Three protons and four neutrons in the 0f7/2 shell with a hexadecapole force: bounds on the lowest I = 15/2, T = 1/2 level

Three protons and four neutrons occupy one j = 7/2 orbit, a finite basis of 16 states. In MeV,
H = −n₀ − 0.37 n₁ + 0.33 n₂ + 0.44 n₃ − 0.11 n₄ − 0.45 n₅ + 0.33 n₆ − 0.07 n₇,
where n_J counts the pairs of angular momentum J = 0, …, 7 (isospin 1 for even J, 0 for odd). The pair energies are those of a pure hexadecapole–hexadecapole attraction, rounded. Bound E, the lowest of the 17 levels with total spin I = 15/2 and isospin T = 1/2.

Bounds are rounded outwards (lower ones down, upper ones up), and the certificate's collected terms down. Gaps and percentages come from the printed numbers.

⟨H⟩ depends only on the mean n_J ≥ 0, so minimizing it under any conditions that every state obeys bounds E from below. There are 7·6/2 = 21 pairs, so E ≥ 21·(−1) = −21. Written as a sum over pairs, T² fixes Y = n₀ + n₂ + n₄ + n₆ at T(T + 1)/2 + 3·7·5/8 = 27/2. Likewise I² fixes X = 2 n₁ + 6 n₂ + 12 n₃ + 20 n₄ + 30 n₅ + 42 n₆ + 56 n₇ at I(I + 1) + 7·5·j(j + 1) = 255/4 + 2205/4 = 615. These sum rules give −7.85, at n₀ = 62/7, n₆ = 65/14 and n₇ = 15/2.

The square of the rank-k multipole operator (k = 2, …, 7) can't be negative. Recoupled into pairs, it is G_k = 7 + 2 Σ R_k(J) n_J ≥ 0, with R_k(J) = −8(−1)^J{7/2 7/2 J; 7/2 7/2 k} (a 6j symbol). The isovector one (k ≥ 1) is G′_k = 21 + 2 (Σ_(J even) − 3 Σ_(J odd)) R_k(J) n_J ≥ 0. The SO(5) quasi-spin Casimir gives n₀ = [(7 − v)(15 − v)/4 + t(t + 1) − 3/4]/8 at seniority v and reduced isospin t. State counting allows (v, t) = (3, 3/2), (3, 1/2), (5, 3/2), (5, 1/2) and (7, 1/2), with n₀ = 15/8, 3/2, 1, 5/8 and 0, so n₀ ≤ 15/8.

Of these 14 inequalities the minimum violates six. Each step imposes the violated one that raises the bound most. Only the closest runners-up are named, and bounds come from the unrounded minima.
1. Imposing n₀ ≤ 15/8 gives E ≥ −4.23, at n₀ = 15/8, n₄ = 93/8, n₅ = 75/52 and n₇ = 315/52. In its place, G₇ (which was −11) would give −4.76, G₅ (which was −12) would give −4.96 and G′₁ (which was −29) would give −5.93.
2. G₅ = 7 − (6006 n₀ + 286 n₁ − 3146 n₂ + 78 n₃ + 2678 n₄ − 2178 n₅ + 742 n₆ − 98 n₇)/3003 is −5.87 there. Imposing G₅ ≥ 0 gives E ≥ −3.67, at n₀ = 15/8, n₄ ≈ 6.853, n₅ ≈ 5.480, n₆ ≈ 4.772 and n₇ ≈ 2.020. In its place, G′₁ (which was −19) would give −3.83.
3. G′₅ = 21 − (6006 n₀ − 858 n₁ − 3146 n₂ − 234 n₃ + 2678 n₄ + 6534 n₅ + 742 n₆ + 294 n₇)/3003 is −2.16 there. Imposing G′₅ ≥ 0 gives E ≥ −3.43, at n₀ = 15/8, n₂ ≈ 0.483, n₄ ≈ 6.98, n₅ ≈ 4.70, n₆ ≈ 4.16 and n₇ ≈ 2.80. In its place, G₂ (which was −0.86) would give −3.58.
Now all 14 hold. For a certificate, subtract the conditions with rounded multipliers, collect terms, and give all 21 pairs the lowest coefficient:
H ≥ H − 0.33 (15/8 − n₀) − 0.1961 G₅ − 0.1103 G′₅ − 0.6256 (Y − 27/2) − 0.01102 (X − 615)
≥ 10.9151 − 0.6828 n₀ − 0.4049 n₁ − 0.6828 n₂ + 0.3042 n₃ − 0.6828 n₄ − 0.6829 n₅ − 0.6828 n₆ − 0.6828 n₇
≥ 10.9151 − 21·0.6829 ≥ −3.43.
Leaving out one group at a time, the linear program falls to −3.78 without seniority, to −3.76 without the odd-rank G_k and to −3.58 without the G′_k, and can spare the even-rank G_k.

Trial states in this sector bound E from above. One of greatest G₂, with n_J ≈ 0.93, 0.89, 3.78, 1.17, 3.02, 1.18, 5.77, 4.26, gives E ≤ 1.25. The best I = 15/2, T = 1/2 vector in 103 determinants (30 ms), with n_J ≈ 1.43, 0.81, 1.64, 0.51, 4.93, 2.99, 5.49, 3.19, gives E ≤ −1.26. The best vector's excess of 2.17 MeV over −3.43 comes from the certificate's terms (multiplier times value in the unrounded state), led by 0.1103·7.56 for G′₅ (38%), 0.9871·0.514 for n₃ (23%), 0.1961·2.28 for G₅ (21%), 0.278·0.813 for n₁ (10%) and 0.33·0.442 for (15/8 − n₀) (7%). The other 1% is rounding and smaller terms.

For O of the form a†a†a† (T1) or a†a†a (T2), the three-body terms of O†O + OO† ≥ 0 cancel, which leaves 37 matrix conditions on the n_J, of size ≤ 8. Step 3 violates 18, above all T2 at rank 5/2 and isospin 1/2. That one implies −41 n₀ + 154 n₁ + 60 n₂ + 138 n₃ − 22 n₄ − 13 n₅ + 3 n₆ − n₇ ≥ 0, where step 3 has −253, and this cut alone gives −2.73. With all 37, a minimum (uncertified) has n_J ≈ 1.88, 0.88, 1.20, 0.32, 4.76, 3.23, 5.67, 3.07.
conditions | E ≥ | gap | time
sum rules | −7.85 | 284% | <1 ms
linear program | −3.43 | 94% | 2 ms
+ T1 | −2.28 | 44% | 30 ms
+ T2 | −1.99 | 31% | 80 ms
Gaps to the upper bound are shares of the 2.32 MeV of binding below 1.06, the mean energy of all T = 1/2 states. So −1.99 ≤ E ≤ −1.26 MeV, with the lower bound from the T2 row, whose own certificate isn't printed.

Adding ⟨H⟩ ≤ −1.26 and extremizing each n_J encloses its mean in the true lowest state.
J | linear program | + T1, T2
0 | 0.00 to 1.88 | 0.56 to 1.88
1 | 0.00 to 2.99 | 0.08 to 1.65
2 | 0.00 to 3.47 | 0.98 to 2.31
3 | 0.00 to 1.89 | 0.00 to 1.24
4 | 2.29 to 10.69 | 3.65 to 7.00
5 | 0.52 to 6.32 | 1.85 to 4.33
6 | 2.14 to 7.77 | 4.29 to 6.33
7 | 1.04 to 5.08 | 2.36 to 4.15